Cluster expansion of a lattice gas on the two-layer bcc(110) film: how to share the energy among clusters

The infinite two-layer bcc(110) film consists of the integer points (x, y, z) with z = 0 or 1 and x + y + z even, with metric R² = x² + 2y² + 2z². Each site has an occupation n = 0 or 1, and H = Σ V nᵢnⱼ + Σ W nᵢnⱼnₖ − Σ μ nᵢ, counting each pair once, with couplings labelled by symmetry class. W₁ acts on every image of the triangle (0,0,0), (1,1,0), (1,0,1) (4 per site). W₂ acts on every image of the triangle (0,0,0), (2,0,0), (1,1,0) (2 per site).

class | R² | example | pairs per site
1 | 3 | (0,0,0) to (1,1,0), Δz = 0 | 2
1′ | 3 | (0,0,0) to (1,0,1), Δz = ±1 | 1

Bound the ground-state energy per site, E₀, for (V₁, V₁′, W₁, W₂, μ) = (3, 1, 1, 1, 18), (5, −1, 2, −2, 20) and (3, 1, 1, −1, 18).

With spatial averages θ = ⟨n⟩, P = ⟨nᵢnⱼ⟩ and T = ⟨nᵢnⱼnₖ⟩, the energy per site is E = 2V₁P₁ + V₁′P₁′ + 4W₁T₁ + 2W₂T₂ − μθ. If a cluster's energy ε averages to E over its symmetry images, then E₀ ≥ min ε. Equal shares divide each coefficient by the number of such terms in the cluster. Optimized shares, from a linear program, move weight between terms that are congruent under the lattice's symmetries. Consistent marginals also allow differences of congruent products that are not in H, which average to zero too. Every bound is checked exactly on all states. The clusters need not be nested, and a site's letter also stands for its value.

sites | cluster | terms in θ, P₁, P₁′, T₁, T₂ | states up to symmetry
5 | a (1,−1,0), b (0,0,0), c (2,0,0), d (1,1,0), e (1,0,1) | 5, 4, 2, 4, 2 | 18
6 | a (0,0,0), b (2,0,0), c (1,1,0), d (1,0,1), e (0,1,1), f (2,1,1) | 6, 4, 4, 8, 2 | 24
8 | a (0,0,0), b (2,0,0), c (−1,1,0), d (1,1,0), e (−1,0,1), f (1,0,1), g (0,1,1), k (2,1,1) | 8, 6, 6, 12, 4 | 76
10 | a (0,0,0), b (2,0,0), c (−1,1,0), d (1,1,0), e (3,1,0), f (−1,0,1), g (1,0,1), k (3,0,1), l (0,1,1), m (2,1,1) | 10, 8, 8, 16, 6 | 288
12 | a (1,−1,0), b (0,0,0), c (2,0,0), d (−1,1,0), e (1,1,0), f (0,2,0), g (0,−1,1), k (−1,0,1), l (1,0,1), m (0,1,1), o (2,1,1), p (1,2,1) | 12, 14, 8, 24, 8 | 1072

The 6-site cluster can be checked by hand. The table below lists its states up to symmetry, with their sums of the terms in θ, P₁, P₁′, T₁, T₂, and their energies.
For (3, 1, 1, 1, 18), equal shares for (θ, P₁, P₁′, T₁, T₂) are (−3, 3/2, 1/4, 1/2, 1), which gives ε₁ ≥ −12. Adding (3/4)(a + b + e + f) − (3/2)(c + d), which averages to 0, gives ε₁′ ≥ −9.
For (5, −1, 2, −2, 20), equal shares are (−10/3, 5/2, −1/4, 1, −2), which gives ε₂ ≥ −40/3. Adding (17/24)(a + b + e + f) − (17/12)(c + d) − (1/8)(acd + bcd + cde + cdf) + (1/8)(ace + ade + bcf + bdf), which averages to 0, gives ε₂′ ≥ −21/2.
For (3, 1, 1, −1, 18), equal shares are (−3, 3/2, 1/4, 1/2, −1), which gives ε₃ ≥ −12. Adding (1/2)(a + b + e + f) − (c + d) − (1/4)(acd + bcd + cde + cdf) + (1/4)(ace + ade + bcf + bdf), which averages to 0, gives ε₃′ ≥ −10.

abcdef | sums of its terms | 4ε₁ | 4ε₁′ | 12ε₂ | 8ε₂′ | 4ε₃ | 4ε₃′
000000 | 0, 0, 0, 0, 0 | 0 | 0 | 0 | 0 | 0 | 0
000001 | 1, 0, 0, 0, 0 | −12 | −9 | −40 | −21 | −12 | −10
000011 | 2, 0, 0, 0, 0 | −24 | −18 | −80 | −42 | −24 | −20
000100 | 1, 0, 0, 0, 0 | −12 | −18 | −40 | −38 | −12 | −16
000101 | 2, 1, 0, 0, 0 | −18 | −21 | −50 | −39 | −18 | −20
000111 | 3, 2, 0, 0, 1 | −20 | −20 | −84 | −56 | −28 | −28
001001 | 2, 0, 1, 0, 0 | −23 | −26 | −83 | −61 | −23 | −25
001011 | 3, 0, 2, 0, 0 | −34 | −34 | −126 | −84 | −34 | −34
001100 | 2, 0, 0, 0, 0 | −24 | −36 | −80 | −76 | −24 | −32
001101 | 3, 1, 1, 1, 0 | −27 | −36 | −81 | −72 | −27 | −34
001111 | 4, 2, 2, 2, 1 | −26 | −32 | −106 | −84 | −34 | −40
010001 | 2, 0, 0, 0, 0 | −24 | −18 | −80 | −42 | −24 | −20
010010 | 2, 0, 0, 0, 0 | −24 | −18 | −80 | −42 | −24 | −20
010011 | 3, 0, 0, 0, 0 | −36 | −27 | −120 | −63 | −36 | −30
010101 | 3, 1, 1, 1, 0 | −27 | −27 | −81 | −53 | −27 | −26
010110 | 3, 1, 1, 0, 0 | −29 | −29 | −93 | −62 | −29 | −29
010111 | 4, 2, 1, 1, 1 | −29 | −26 | −115 | −70 | −37 | −34
011011 | 4, 1, 2, 1, 0 | −38 | −35 | −124 | −76 | −38 | −35
011101 | 4, 2, 2, 4, 0 | −26 | −32 | −58 | −50 | −26 | −30
011110 | 4, 2, 2, 2, 0 | −30 | −36 | −82 | −68 | −30 | −36
011111 | 5, 3, 3, 5, 1 | −25 | −28 | −83 | −62 | −33 | −36
110011 | 4, 0, 0, 0, 0 | −48 | −36 | −160 | −84 | −48 | −40
110111 | 5, 2, 2, 2, 1 | −38 | −32 | −146 | −84 | −46 | −40
111111 | 6, 4, 4, 8, 2 | −20 | −20 | −84 | −56 | −36 | −36

For (3, 1, 1, 1, 18), take particles only where x ≡ 0 mod 2 (4-site cell). Its moments (θ, P₁, P₁′, T₁, T₂) are (1/2, 0, 0, 0, 0), so E₀ ≤ −9. The table gives a lowest state of each cluster under equal shares, and its lower bounds. Gaps, in brackets, are relative to the ordering energy (a uniformly random configuration’s energy minus this one’s), −13/2 + 9 = 5/2. Consistent marginals gain nothing over optimized shares on these clusters.

sites | lowest state | equal | optimized
5 | 10011 | −54/5 (72%) | −46/5 (8.0%)
6 | 110011 | −12 (120%) | −9
8 | 01111011 | −31/3 (53%) | −9
10 | 0011111100 | −54/5 (72%) | −9
12 | 101101110011 | −281/28 (41%) | −9

So E₀ = −9. On 5 sites equal shares pick 10011, which, averaged over the cluster's symmetries, gives ⟨b⟩ = 0 but ⟨e⟩ = 1, although these are congruent.

For (5, −1, 2, −2, 20), take particles only where y ≡ 0 mod 2 (4-site cell). Its moments are (1/2, 0, 1/2, 0, 0), so E₀ ≤ −21/2. Gaps, in brackets, are relative to the ordering energy, −29/4 + 21/2 = 13/4. Consistent marginals gain nothing over optimized shares on these clusters.

sites | lowest state | equal | optimized
5 | 01101 | −13 (77%) | −35/3 (36%)
6 | 110011 | −40/3 (87%) | −21/2
8 | 01101111 | −11 (15%) | −21/2
10 | 0011111100 | −12 (46%) | −21/2
12 | 100111111001 | −929/84 (17%) | −21/2

So E₀ = −21/2. On 5 sites equal shares pick 01101, which gives ⟨a⟩ = 0 but ⟨e⟩ = 1.

For (3, 1, 1, −1, 18), take vacancies only where 2x + z ≡ 1 mod 4 (4-site cell). Its moments are (3/4, 1/2, 1/2, 1/4, 1/2), so E₀ ≤ −10. Gaps, in brackets, are relative to the ordering energy, −7 + 10 = 3. Consistent marginals gain nothing over optimized shares on these clusters.

sites | lowest state | equal | optimized
5 | 10011 | −54/5 (27%) | −31/3 (11%)
6 | 110011 | −12 (67%) | −10
8 | 01101111 | −21/2 (17%) | −10
10 | 0011111111 | −109/10 (30%) | −10
12 | 101101111111 | −149/14 (21%) | −10

So E₀ = −10.

The linear programs for the two largest clusters took 0.1 s on 10 sites and 0.5 s on 12 sites.